Spin-polarized electrons in a Landau level at ν = 3/5 with V₁, V₃, V₅ and V₇ repulsion: bounds in the thermodynamic limit

Spin-polarized electrons are restricted to a Landau level of the infinite plane, at filling ν = 3/5. Pairs of relative angular momentum m have the energies V₁ = 1, V₃ = 0.6, V₅ = 0.4 and V₇ = 0.2, and the others none. The magnetic length is 1. Bound e, the least energy per particle of a translation-invariant state.

Bounds are rounded outwards (lower ones down, upper ones up). Gaps come from the printed numbers.

Uniform Hartree–Fock has e₀ = 2ν Σ V_m = 2.64. Fourier components b_G of the local filling add Σ b_G² U(G)/(2ν), where U = 4 Σ V_m L_m(G²) exp(−G²/2) = (44/5 − (124/5) G² + 20 G⁴ − (116/15) G⁶ + (3/2) G⁸ − (23/150) G¹⁰ + (7/900) G¹² − (1/6300) G¹⁴) exp(−G²/2). These periodic states (the crystals are triangular), averaged over translations, bound e from above. Each shows its first shells with |b_G| > 0.002, with U at the unrounded G, and r collects the other shells and the rounding.
Stripes of wave number 1.1, G ≈ 1.10, 2.20, 3.30: e₀ + (5/6)·[2·0.303²·(−1.521) + 2·0.094²·(−1.203) + 2·0.062²·(−0.758) + r] ≤ 2.381, with r ≈ −0.005.
Hole crystal, G ≈ 1.70, 2.95, 3.41: e₀ + (5/6)·[6·0.193²·(−1.064) + 6·0.048²·(−0.784) + 6·0.018²·(−0.728) + r] ≤ 2.432, with r ≈ −0.0005.
Two-hole bubbles, G ≈ 1.20, 2.09, 2.41: e₀ + (5/6)·[6·0.177²·(−1.437) + 6·0.012²·(−1.238) + 6·0.042²·(−1.045) + r] ≤ 2.380, with r ≈ −0.03.
Three-hole bubbles, G ≈ 0.98, 1.70, 1.97: e₀ + (5/6)·[6·0.174²·(−1.409) + 6·0.019²·(−1.064) + 6·0.047²·(−1.219) + r] ≤ 2.388, with r ≈ −0.029.

The pair projector on m has the Fourier transform 4π L_m(q²) exp(−q²/2), with Laguerre's L_m. A positive-definite interaction costs at least its Hartree energy less its self-energy, which for that projector is ν − (−1)^m per particle. Pairs with even m don't occur, so their energies can be changed freely, and the others can be lowered. So use any pair energies w_m with w_m ≤ V_m for odd m and P(x) = Σ w_m L_m(x) ≥ 0 for x = q² ≥ 0. As hole pairs can't be negative, the number of pairs per particle at each odd m is also at least 2(2ν − 1)/ν = 2/3. Then e ≥ 22/15 − (2/5) Σ_even w_m + (14/15) Σ_odd w_m.
With w₀, …, w₄ = 1.85, 1, 0.715, 0.372, 0.186, Σ w_m L_m(x) = 4.123 − 4.29 x + 2.947 x²/2! − 1.116 x³/3! + 0.186 x⁴/4!. An exact root count shows P ≥ 0, with local minima of 0.00022 at q ≈ 1.55 and 0.00022 at q ≈ 3.10. So e ≥ 22/15 + (−2/5)·2.751 + (14/15)·1.372 ≥ 1.646.
With w₀, …, w₈ = 1.5239, 1, 0.8615, 0.6, 0.4771, 0.3578, 0.2759, 0.1604, 0.0766, Σ w_m L_m(x) = 5.3332 − 11.6114 x + 18.7538 x²/2! − 21.508 x³/3! + 17.3806 x⁴/4! − 9.6712 x⁵/5! + 3.5435 x⁶/6! − 0.7732 x⁷/7! + 0.0766 x⁸/8!. An exact root count shows P ≥ 0, with local minima of 5.5×10⁻⁵ at q ≈ 1.16, 0.00040 at q ≈ 2.16, 0.012 at q ≈ 3.45 and 0.52 at q ≈ 4.74. So e ≥ 22/15 + (−2/5)·3.215 + (14/15)·2.1182 ≥ 2.157.

The table gives the best such bound, with w_m to six places, as more m are used. It also describes the dual optimum (uncertified): the rings where P = 0, which carry all its structure factor, and its pairs per particle in each channel, which would be 6/5 without correlations.
m ≤ | e ≥ | gap | first rings, q | pairs, m = 1, 3, … | time
0 | 1.466 | 352% | – | – | 7 ms
2 | 1.466 | 352% | – | – | 0.2 s
4 | 1.646 | 282% | 1.55, 3.10 | 0.85, 0.67 | 0.6 s
6 | 1.943 | 168% | 1.27, 2.57, 3.98 | 1.03, 0.85, 0.67 | 0.6 s
8 | 2.157 | 86% | 1.16, 2.16, 3.44 | 0.90, 1.43, 0.67, 0.67 | 0.4 s
12 | 2.158 | 85% | 1.16, 2.16, 3.44 | 0.90, 1.43, 0.67, 0.67 | 0.4 s
20 | 2.168 | 82% | 1.12, 2.15, 2.48 | 0.94, 1.38, 0.67, 0.67 | 0.9 s
32 | 2.169 | 81% | 1.13, 2.15, 2.63 | 0.92, 1.42, 0.67, 0.67 | 0.7 s
So 2.169 ≤ e ≤ 2.380, with the lower bound from the row m ≤ 32, whose own certificate isn't printed. Gaps are shares of e₀ − 2.380 = 0.26, and include the trial state's error.

Other fillings, with m ≤ 20:
ν | e ≥ | e ≤ | best state tried
1/6 | 0.000 | 0.154 | electron crystal
1/4 | 0.285 | 0.647 | two-electron bubbles
1/3 | 0.710 | 1.011 | two-electron bubbles
2/5 | 1.053 | 1.370 | two-electron bubbles
1/2 | 1.596 | 1.870 | three-electron bubbles